N-representability conditions beyond T1 and T2: H₇⁻ as a flat ring with equal angles and spacing 2.35 Å

H₇⁻, as a flat ring with equal angles and spacing 2.35 Å. We keep all 8 electrons, in 7 atom-centred combinations of RHF/cc-pVDZ orbitals. They are 1 = s(H1), 2 = s(H2), 3 = s(H3), 4 = s(H4), 5 = s(H5), 6 = s(H6), 7 = s(H7).

H = Σ h_pq E_pq + ½ Σ (pq|rs)(E_pq E_rs − δ_qr E_ps), where E_pq = a_p†a_q + b_p†b_q, and a and b annihilate up and down electrons. Our bounds are for this finite model, defined by these rounded integrals, with h_pq = h_qp, (pq|rs) = (qp|rs) = (rs|pq) and all others zero. Repulsion integrals under 2 were replaced by their mean field. All energies are in millihartree.
h11 = −1380, h22 = −1386, h33 = −1381, h44 = −1387, h55 = −1387, h66 = −1381, h77 = −1386, h12 = −27, h13 = −7, h14 = 1, h15 = 1, h16 = −7, h17 = −27, h23 = −27, h24 = 1, h25 = −3, h26 = −1, h27 = −3, h34 = −31, h36 = 3, h37 = −1, h45 = −27, h47 = −3, h56 = −31, h57 = 1, h67 = −27
(11|11) = 570, (11|22) = 225, (11|33) = 128, (11|44) = 101, (11|55) = 101, (11|66) = 128, (11|77) = 225, (22|22) = 615, (22|33) = 231, (22|44) = 125, (22|55) = 101, (22|66) = 101, (22|77) = 125, (33|33) = 581, (33|44) = 219, (33|55) = 126, (33|66) = 101, (33|77) = 101, (44|44) = 609, (44|55) = 235, (44|66) = 126, (44|77) = 101, (55|55) = 609, (55|66) = 219, (55|77) = 125, (66|66) = 581, (66|77) = 231, (77|77) = 615
(12|12) = 3, (17|17) = 3, (23|23) = 5, (34|34) = 2, (45|45) = 5, (56|56) = 2, (67|67) = 5
(11|12) = −9, (11|13) = 8, (11|14) = −2, (11|15) = −2, (11|16) = 8, (11|17) = −9, (11|23) = −4, (11|26) = −2, (11|27) = 3, (11|37) = −2, (11|67) = −4, (22|12) = −14, (22|13) = 4, (22|23) = −18, (22|25) = 4, (22|26) = 3, (22|35) = −2, (33|12) = −5, (33|13) = 9, (33|14) = −2, (33|23) = −14, (33|24) = 2, (33|26) = 2, (33|34) = −5, (33|35) = 3, (33|36) = −5, (33|37) = 2, (33|45) = −2, (44|34) = −7, (44|35) = 2, (44|45) = −19, (44|46) = 4, (44|47) = 4, (44|56) = −3, (44|57) = −2, (55|24) = −2, (55|25) = 4, (55|34) = −3, (55|35) = 4, (55|45) = −19, (55|46) = 2, (55|56) = −7, (66|15) = −2, (66|16) = 9, (66|17) = −5, (66|26) = 2, (66|36) = −5, (66|37) = 2, (66|45) = −2, (66|46) = 3, (66|56) = −5, (66|57) = 2, (66|67) = −14, (77|16) = 4, (77|17) = −14, (77|37) = 3, (77|46) = −2, (77|47) = 4, (77|67) = −18

We want a narrow window on the energy E of the lowest singlet. What should we reach for if even the three-index conditions T1 and T2 aren't enough? The variational 2-RDM (two-electron reduced density matrix) lower bound, or bootstrap, is a semidefinite program. Its unknowns are the one- and two-body moments (expectation values), and it minimizes ⟨H⟩ under conditions that the true state meets. The moments that it finds, the minimizer, need not be those of any state. They can be taken real, and averaged over spin rotations. We start with the sum rules ⟨N⟩ = 8, ⟨E_pq N⟩ = 8⟨E_pq⟩ and ⟨S²⟩ = 0, and with ⟨O†O⟩ ≥ 0 for every O that removes two electrons (the P condition), adds two (Q) or moves one (G). Once we have added the three-index conditions, we set a target for the gap. At each step we try several further conditions, and keep the cheapest that meets the target, or else the cheapest that gains at least two thirds as much as the best.

For orbital 1, say, n1 = E11, q1 = n1 − 1, S1 is its spin, and s1 projects on single occupation. A configuration lists the number of electrons in each orbital. The upper bound comes from a trial state, here the lowest singlet eigenvector, at −6606.946. Its main configurations, with their weights rounded down, are 2111111 24.2%, 1121111 13.3%, 1111121 13.3%, 1211111 10.8%, 1111112 10.8%, 1112111 3.2%. Numbers are computed in floating point unless they are called proved. Proved bounds are rounded outwards. Unproved energies and gains can be off by 1 in their last digit, as we round them so that they add up. Working uses the printed numbers, an expectation value given without working uses the unrounded moments, and a 0 may be a small number rounded.

P, Q and G give −6666.867, which leaves a gap of 59.921. We show a few of the moments, rounded, in units of 10⁻³. We mostly pick ones that differ a lot from the trial state's, or that a test below depends on.
moment | meaning | trial state | minimizer
q5 | excess electrons in s(H5) | 40 | 126
q5q6 | excess electrons in s(H5) times excess electrons in s(H6) | −15 | −51
S3·S4 | spin correlation of s(H3) and s(H4) | −46 | −265
S4·S5 | spin correlation of s(H4) and s(H5) | −623 | −388
S5·S6 | spin correlation of s(H5) and s(H6) | −46 | −265
E43 | an electron from s(H3) to s(H4) | 165 | 313
E65 | an electron from s(H5) to s(H6) | 165 | 313
Against the trial state, the minimizer changes the terms of H that move no electrons by −63.63. Among the others, it saves most on moving an electron from s(H3) to s(H4) (−13.09), then an electron from s(H5) to s(H6) (−13.09).

Erdahl's T1 condition is ⟨O†O + OO†⟩ ≥ 0 for any sum O of products of three annihilators. The three-body terms cancel. T2 is like T1, but for products of a creator followed by two annihilators. The negative eigenvalues of the whole T1 matrix, over spin orbitals, add up to −2869 in those units, with most weight on products of the orbitals 123 (4%), 167 (4%), 345 (4%) and 456 (4%). Those of T2 add up to −12296, led by 3†12 (1%), 6†17 (1%), 4†56 (1%) and 5†34 (1%).

To find the numbered tests, we scan thousands of simple inequalities at the minimizer, and pick a few that it breaks, favouring short ones with a large estimated gain.

(1) X = q5 + q6 + q7, the electrons in s(H5), s(H6) and s(H7) less 3, takes integer values, so X² ≥ X.
⟨X⟩ = ⟨q5 + q6 + q7⟩ = 126 + 162 + 123 = 411
⟨X²⟩ = ⟨3 − s5 − s6 − s7 + 2 q5q6 + 2 q5q7 + 2 q6q7⟩ = 3000 − 842 − 818 − 837 + 2(−51) + 2(20) + 2(−55) = 331
⟨½X(X − 1)⟩ = ½(331) − ½(411) = −40, which is impossible. The trial state gives 30.

T2′ extends T2 by letting each of its two squares add its own single annihilators, on any of the same orbitals, to O.
Adding all of T1, which costs 6958, leaves 17.700. Adding all of T2′ as well, which costs 74781, leaves 7.877.

Step 1. Together they give −6614.823, which leaves a gap of 7.877. We set a target of 0.5. The unit is now 10⁻⁴.
moment | meaning | trial state | minimizer
s1 | s(H1) singly occupied | 6346 | 7013
q1q7 | excess electrons in s(H1) times excess electrons in s(H7) | −396 | −586
S3·S4 | spin correlation of s(H3) and s(H4) | −462 | −1609
S5·S6 | spin correlation of s(H5) and s(H6) | −462 | −1609
E43 | an electron from s(H3) to s(H4) | 1652 | 2505
Against the trial state, the minimizer changes the terms of H that move no electrons by −16.41. Among the others, it saves most on moving an electron from s(H3) to s(H4) (−7.27), then an electron from s(H5) to s(H6) (−7.27).

(2) X = q1 + q6 + q7, the electrons in s(H1), s(H6) and s(H7) less 3, takes integer values, so X² ≥ X.
⟨X⟩ = ⟨q1 + q6 + q7⟩ = 2549 + 1843 + 1069 = 5461
⟨X²⟩ = ⟨3 − s1 − s6 − s7 + 2 q1q6 + 2 q1q7 + 2 q6q7⟩ = 30000 − 7013 − 7713 − 8104 + 2(193) + 2(−586) + 2(−607) = 5170
⟨½X(X − 1)⟩ = ½(5170) − ½(5461) = −145.5, which is impossible. The trial state gives 100.

We can ask that a few orbitals have a positive reduced density matrix, with only the electron numbers and spins that the other orbitals can complete. Its higher moments are new unknowns, shared with any other condition on those orbitals. Three-positivity is ⟨O†O⟩ ≥ 0 for every O with terms of degree one and three, with the three-body moments as new unknowns.
A condition's cost is its number of Lagrange multipliers: one for an equation or inequality, and r(r + 1)/2 for each spin block with r rows, which makes 3724 for P, Q and G. Its least eigenvalue is that of its matrix at the current minimizer, in the moments' units, with a row for each distinct product of operators. Its gain is the rise in the bound when we add it and solve again. A density matrix has a row for each allowed state. Higher moments are chosen to make the least eigenvalue as large as possible, even where kept conditions share them.
To search for good orbitals for a type and size of condition, we find its least eigenvalue on up to 20 sets, and try those where it is lowest. Other candidates may just take the orbitals of a numbered test.
condition | cost | least eigenvalue | gain
density matrix of {1,6,7} | 105 | −3.0 | 0.339
density matrix of {3,4,5} | 105 | −3.6 | 0.402
density matrix of {1,2,3,7} | 902 | −1.8 | 1.352
density matrix of {1,3,4,5} | 902 | −2.0 | 0.754
density matrix of {2,3,4,5} | 902 | −2.8 | 1.971
three-positivity on {2,3,4,5} | 5732 | −22 | 0.617
three-positivity on {1,2,3,4,5} | 21330 | −28 | 1.332
three-positivity on {2,3,4,5,6} | 21330 | −28 | 1.363
We keep the density matrix of {2,3,4,5}, and the gap falls to 5.906.

Step 2.
moment | meaning | trial state | minimizer
s1 | s(H1) singly occupied | 6346 | 6815
q1q2 | excess electrons in s(H1) times excess electrons in s(H2) | −396 | −549
S3·S4 | spin correlation of s(H3) and s(H4) | −462 | −1237
S5·S6 | spin correlation of s(H5) and s(H6) | −462 | −1397
E65 | an electron from s(H5) to s(H6) | 1652 | 2422

(3) X = q1 + q2 + q3, the electrons in s(H1), s(H2) and s(H3) less 3, takes integer values, so X² ≥ X.
⟨X⟩ = ⟨q1 + q2 + q3⟩ = 2760 + 1070 + 1883 = 5713
⟨X²⟩ = ⟨3 − s1 − s2 − s3 + 2 q1q2 + 2 q1q3 + 2 q2q3⟩ = 30000 − 6815 − 8047 − 7696 + 2(−549) + 2(153) + 2(−563) = 5524
⟨½X(X − 1)⟩ = ½(5524) − ½(5713) = −94.5, which is impossible. The trial state gives 100.

The Brillouin conditions are ⟨[H, E_pq]⟩ = 0, which holds in any eigenstate.
condition | cost | least eigenvalue | gain
Brillouin conditions | 21 | – | 0.036
(3) for every choice of orbitals | 35 | – | 0.146
density matrix of {5,6,7} | 105 | −0.84 | 0.016
density matrix of {1,2,3,4} | 902 | −1.1 | 0.921
density matrix of {1,2,6,7} | 902 | −1.2 | 0.872
density matrix of {3,4,5,6} | 902 | −1.1 | 1.150
three-positivity on {4,5,6,7} | 5732 | −12 | 0.406
three-positivity on {1,2,3,6,7} | 21330 | −12 | 0.839
three-positivity on {1,2,5,6,7} | 21330 | −9.8 | 0.522
three-positivity on {2,3,4,5,6} | 21330 | −3.7 | 0.586
We keep the density matrix of {3,4,5,6}, and the gap falls to 4.756.

Step 3.
moment | meaning | trial state | minimizer
S3·S4 | spin correlation of s(H3) and s(H4) | −462 | −1138
S4·S5 | spin correlation of s(H4) and s(H5) | −6235 | −5171
S5·S6 | spin correlation of s(H5) and s(H6) | −462 | −1267
E43 | an electron from s(H3) to s(H4) | 1652 | 2261
E65 | an electron from s(H5) to s(H6) | 1652 | 2325

condition | cost | least eigenvalue | gain
density matrix of {1,2,7} | 105 | −0.11 | 0.001
density matrix of {1,2,3,4} | 902 | −0.78 | 0.694
density matrix of {1,2,3,7} | 902 | −1.1 | 0.851
density matrix of {1,5,6,7} | 902 | −0.78 | 0.799
three-positivity on {1,2,3,4} | 5732 | −2.4 | 0.151
three-positivity on {1,2,3,4,7} | 21330 | −8.2 | 0.562
three-positivity on {1,2,3,5,7} | 21330 | −7.3 | 0.317
We keep the density matrix of {1,2,3,7}, and the gap falls to 3.905.

We stop here, as the program now has too many unknowns.

These three additions cost 2706, and fall short of the target. Leaving out each addition in turn would lose 0.858, 0.963 and 0.851. With our additions but without T2′, the gap would be 10.081.

For the conditions that we kept, the Lagrange multipliers write H as a constant plus terms with nonnegative expectation values (a sum-of-squares certificate, too long to print). Rounding them and the trial state, checking in exact arithmetic and rounding the result outwards proves −6610.852 ≤ E ≤ −6606.945.
Evaluating the certificate in the trial state shows where the remaining gap is, rounded so as to add up: 0.171 in Q, 0.619 in all of T1, 1.763 in all of T2′, 0.260 in the density matrix of {2,3,4,5}, 0.701 in the density matrix of {3,4,5,6} and 0.391 in the density matrix of {1,2,3,7}. The other conditions have under 0.001 each.